The order of the low levels of FBe¹¹⁺ at R = 1 bohr

Two electrons move in the continuum around fixed nuclei: F and Be are a distance R apart, where R = 1. In atomic units Ĥ = h₁ + h₂ + 1/r₁₂, with h = −∇²/2 − 9/r_F − 4/r_Be. Energies omit the nuclear repulsion, 36/1 = 36. The point group is C∞v, of whose rotations about the z axis only multiples of 45° are used to sort the states. Levels are numbered 1¹Σ⁺, 2¹Σ⁺, … in each sector. How much of their order can be proved?

Bounds are rounded outwards (lower ones down, upper ones up). Gaps come from the printed numbers.

The states of h below −3.72 are counted by the eigenvalues above 1 of its Birman–Schwinger kernel. Expanding that in 1300 Sturmians, with a bound on the rest, shows that eigenvalue number 33 is at most 0.98, so there are only 32: 12×σ + 6×π + 3×δ + φ. Gaussian orbitals |i⟩ approximate those, and 3×π + 6×σ + δ more allow for correlation. Bounds on their residuals prove h ≥ Σ eᵢ|i⟩⟨i| − 3.72(1 − P), where P projects on all 46. These are the main ones used below, with their radius about the centre of charge, their mean inverse distance from each kind of centre (which shows where they sit) and their e:

orbital | √⟨r²⟩ | ⟨1/r_F⟩ | ⟨1/r_Be⟩ | e
1σ | 0.360 | 9.01 | 1.00 | −44.562
2σ | 0.659 | 1.43 | 3.35 | −17.858
1π | 0.640 | 2.27 | 1.00 | −13.966
3σ | 0.674 | 2.02 | 2.42 | −13.315
4σ | 0.83 | 2.33 | 0.76 | −13.109
2π | 0.97 | 1.18 | 1.37 | −9.020
5σ | 1.2 | 0.98 | 1.15 | −8.123
1δ | 1.1 | 1.11 | 0.85 | −7.615
3π | 1.4 | 1.09 | 0.67 | −7.013

Without repulsion a configuration has its bare energy, the sum of its e. A state with an electron outside P is only known to lie above −44.562 − 3.72 = −48.282, a ceiling on every bound from these orbitals. Bazley's projection restores part of the repulsion: by Cauchy–Schwarz, 1/r₁₂ is at least the operator that is (Q r₁₂ Q)⁻¹ on a set Q of configurations and 0 elsewhere, so that replacement lowers every level. Here Q holds all 2116 products, and the true Ĥ in the same space gives upper bounds (16 s). Each gap is relative to the level's distance below the one-electron ion at −44.505.

level | leading configuration (uncertified) | its bare energy | lower | upper | gap
1¹Σ⁺ | (1σ)² over 99% | −44.562 − 44.562 = −89.124 | −84.105 | −83.531 | 1.5%
1³Σ⁺ | 1σ 2σ 99% | −44.562 − 17.858 = −62.420 | −61.150 | −61.073 | 0.46%
2¹Σ⁺ | 1σ 2σ 98% | −44.562 − 17.858 = −62.420 | −61.097 | −61.006 | 0.55%
1³Π | 1σ 1π 99% | −44.562 − 13.966 = −58.528 | −56.580 | −56.495 | 0.71%
1¹Π | 1σ 1π 98% | −44.562 − 13.966 = −58.528 | −56.390 | −56.260 | 1.1%
2³Σ⁺ | 1σ 3σ 87% | −44.562 − 13.315 = −57.877 | −56.270 | −56.172 | 0.84%
3¹Σ⁺ | 1σ 3σ 91% | −44.562 − 13.315 = −57.877 | −56.028 | −55.856 | 1.5%
3³Σ⁺ | 1σ 4σ 87% | −44.562 − 13.109 = −57.671 | −55.807 | −55.722 | 0.76%
4¹Σ⁺ | 1σ 4σ 92% | −44.562 − 13.109 = −57.671 | −55.574 | −55.439 | 1.2%
2³Π | 1σ 2π 98% | −44.562 − 9.020 = −53.582 | −52.484 | −52.399 | 1.1%
2¹Π | 1σ 2π 97% | −44.562 − 9.020 = −53.582 | −52.447 | −52.350 | 1.2%
4³Σ⁺ | 1σ 5σ 98% | −44.562 − 8.123 = −52.685 | −51.799 | −51.729 | 0.97%
5¹Σ⁺ | 1σ 5σ 97% | −44.562 − 8.123 = −52.685 | −51.778 | −51.701 | 1.1%
1³Δ | 1σ 1δ 98% | −44.562 − 7.615 = −52.177 | −51.129 | −51.045 | 1.3%
1¹Δ | 1σ 1δ 98% | −44.562 − 7.615 = −52.177 | −51.126 | −51.041 | 1.3%
3³Π | 1σ 3π 97% | −44.562 − 7.013 = −51.575 | −50.590 | −50.512 | 1.3%
3¹Π | 1σ 3π 96% | −44.562 − 7.013 = −51.575 | −50.550 | −50.458 | 1.5%

The same calculation puts every other level at −50.196 or above, so exactly 5·1 + 4·2 + 4·3 + 4·6 = 49 states lie lower, counting each level's spin and spatial degeneracy. The proved order is 1¹Σ⁺ < {1³Σ⁺, 2¹Σ⁺} < 1³Π < {1¹Π, 2³Σ⁺} < 3¹Σ⁺ < 3³Σ⁺ < 4¹Σ⁺ < {2³Π, 2¹Π} < {4³Σ⁺, 5¹Σ⁺} < {1³Δ, 1¹Δ} < {3³Π, 3¹Π}, with overlapping enclosures in braces.

Separate Temple–Lehmann bounds with correlated Gaussians narrow 1¹Σ⁺ to [−83.5457936, −83.5457721], 1³Σ⁺ to [−61.076715, −61.076148] and 1³Π to [−56.50036, −56.49859].

Where one configuration makes up at least half of both a triplet and a singlet of the same symmetry, the best of these enclosures test Hund's rule. The means are those of the pure configuration in each spin:

configuration | levels | ⟨r₁₂⟩ | ⟨1/r₁₂⟩ | singlet − triplet | lower level
1σ 2σ | 1³Σ⁺, 2¹Σ⁺ | 0.874, 0.867 | 1.33, 1.43 | [−0.020852, 0.070715] | undecided
1σ 1π | 1³Π, 1¹Π | 0.592, 0.562 | 2.05, 2.36 | [0.10859, 0.24036] | triplet
1σ 3σ | 2³Σ⁺, 3¹Σ⁺ | 0.773, 0.754 | 1.69, 2.00 | [0.144, 0.414] | triplet
1σ 4σ | 3³Σ⁺, 4¹Σ⁺ | 0.635, 0.616 | 1.89, 2.26 | [0.148, 0.368] | triplet
1σ 2π | 2³Π, 2¹Π | 1.06, 1.05 | 1.14, 1.19 | [−0.048, 0.134] | undecided
1σ 5σ | 4³Σ⁺, 5¹Σ⁺ | 1.28, 1.28 | 0.933, 0.968 | [−0.049, 0.098] | undecided
1σ 1δ | 1³Δ, 1¹Δ | 1.04, 1.04 | 1.11, 1.12 | [−0.081, 0.088] | undecided
1σ 3π | 3³Π, 3¹Π | 1.22, 1.22 | 1.04, 1.10 | [−0.038, 0.132] | undecided